Three to six bosons with strings and Coulomb repulsion in two dimensions: energy bounds

N bosons move in the two-dimensional continuum at zero total momentum, with H = Σpᵢ²/2m + Σv(rᵢⱼ) and
v(r) = r + 2/r.
Units are ħ = m = 1. Bound the ground-state energy E for N = 3 to 6.

Bounds are rounded outwards (lower ones down, upper ones up), with pair levels rounded down, and ⟨h⟩ and its terms up. Percentages come from the printed numbers, and those after ≤ are rounded up.

Pair bounds. E is at least the number of pairs times the lowest level of h = −a∇² + v. Dropping each pair's overall motion gives a = 1/(N − 1); the Hall–Post identity Σ(pᵢ − pⱼ)² = NΣpᵢ² − (Σpᵢ)² drops nothing and gives a = 2/N. From above, exp(−Σrᵢⱼ²/2Ns) gives each pair ⟨h⟩ = a/2s + √(π/2) √s + 2 √(π/2)/√s. Percentages are gaps to the best upper bound, relative to the last trial state's ⟨T⟩, which is in the table of moments.

N = 3. With a = 0.5, E ≥ 3 × 3.376 = 10.128 (48%); with a ≈ 0.6667, E ≥ 3 × 3.452 = 10.356 (20%, 0.02 s). At s = 2.35, E ≤ 3 × (0.1419 + 3.5565) = 11.0952; a function of Σrᵢⱼ² reaches 10.8352.

N = 4. With a ≈ 0.3333, E ≥ 6 × 3.283 = 19.698 (82%); with a = 0.5, E ≥ 6 × 3.376 = 20.256 (41%, 0.02 s). At s = 2.27, E ≤ 6 × (0.1102 + 3.5521) = 21.9738; a function of Σrᵢⱼ² reaches 21.6140.

N = 5. With a = 0.25, E ≥ 10 × 3.225 = 32.250 (112%); with a = 0.4, E ≥ 10 × 3.323 = 33.230 (63%, 0.02 s). At s = 2.21, E ≤ 10 × (0.09050 + 3.54933) = 36.39830; a function of Σrᵢⱼ² reaches 35.92657.

N = 6. With a = 0.2, E ≥ 15 × 3.186 = 47.790 (150%); with a ≈ 0.3333, E ≥ 15 × 3.283 = 49.245 (94%, 0.02 s). At s = 2.18, E ≤ 15 × (0.07646 + 3.54820) = 54.36990; a function of Σrᵢⱼ² reaches 53.77903.

Upper bounds from sums of K Gaussians exp(−Σcᵢⱼrᵢⱼ²), symmetrized as needed:
system | K | E ≤ | gap to the best lower bound | time
N = 3 | 1 | 11.0949 | 93% | 0.02 s
N = 3 | 4 | 10.5188 | 20% | 0.2 s
N = 3 | 12 | 10.5121 | 20% | 0.4 s
N = 3 | 32 | 10.5121 | 20% | 2.2 s
N = 4 | 1 | 21.973 | 126% | 0.02 s
N = 4 | 4 | 20.865 | 45% | 0.3 s
N = 4 | 10 | 20.816 | 41% | 2.0 s
N = 4 | 24 | 20.814 | 41% | 9.1 s
N = 5 | 1 | 36.399 | 158% | 0.03 s
N = 5 | 2 | 35.000 | 88% | 0.6 s
N = 5 | 6 | 34.550 | 66% | 5.4 s
N = 5 | 14 | 34.496 | 63% | 27 s
N = 6 | 1 | 54.370 | 199% | 0.2 s
N = 6 | 2 | 52.424 | 124% | 6.6 s
N = 6 | 4 | 51.851 | 101% | 25 s
N = 6 | 7 | 51.655 | 94% | 83 s
Temple's inequality is not used, as it needs ⟨H²⟩, which for this potential and these states diverges.

Uncertified moments, in h's lowest level / in the last trial state:
N | ⟨T⟩ | rms r | R: probability of r < R
3 | 0.8405 / 0.7965 | 2.000 / 2.040 | 0.98: 0.100 / 0.119; 1.8: 0.493 / 0.489; 3.1: 0.946 / 0.928
4 | 1.499 / 1.363 | 1.931 / 2.005 | 0.99: 0.100 / 0.133; 1.8: 0.520 / 0.508; 3: 0.952 / 0.919
5 | 2.281 / 2.003 | 1.883 / 1.983 | 0.99: 0.098 / 0.142; 1.7: 0.479 / 0.470; 2.9: 0.953 / 0.905
6 | 3.171 / 2.574 | 1.847 / 1.973 | 1: 0.099 / 0.157; 1.7: 0.494 / 0.480; 2.8: 0.951 / 0.885
Dividing ⟨h⟩'s excess by h's even-parity gap bounds the chance that a pair is outside that level: (3.5041 − 3.452)/0.812 ≤ 6.5% for N = 3, (3.4690 − 3.376)/0.661 ≤ 15% for N = 4, (3.4496 − 3.323)/0.560 ≤ 23% for N = 5 and (3.4437 − 3.283)/0.487 ≤ 33% for N = 6.

Results. For N = 3, 10.356 ≤ E ≤ 10.5121. For N = 4, 20.256 ≤ E ≤ 20.814. For N = 5, 33.230 ≤ E ≤ 34.496. For N = 6, 49.245 ≤ E ≤ 51.655.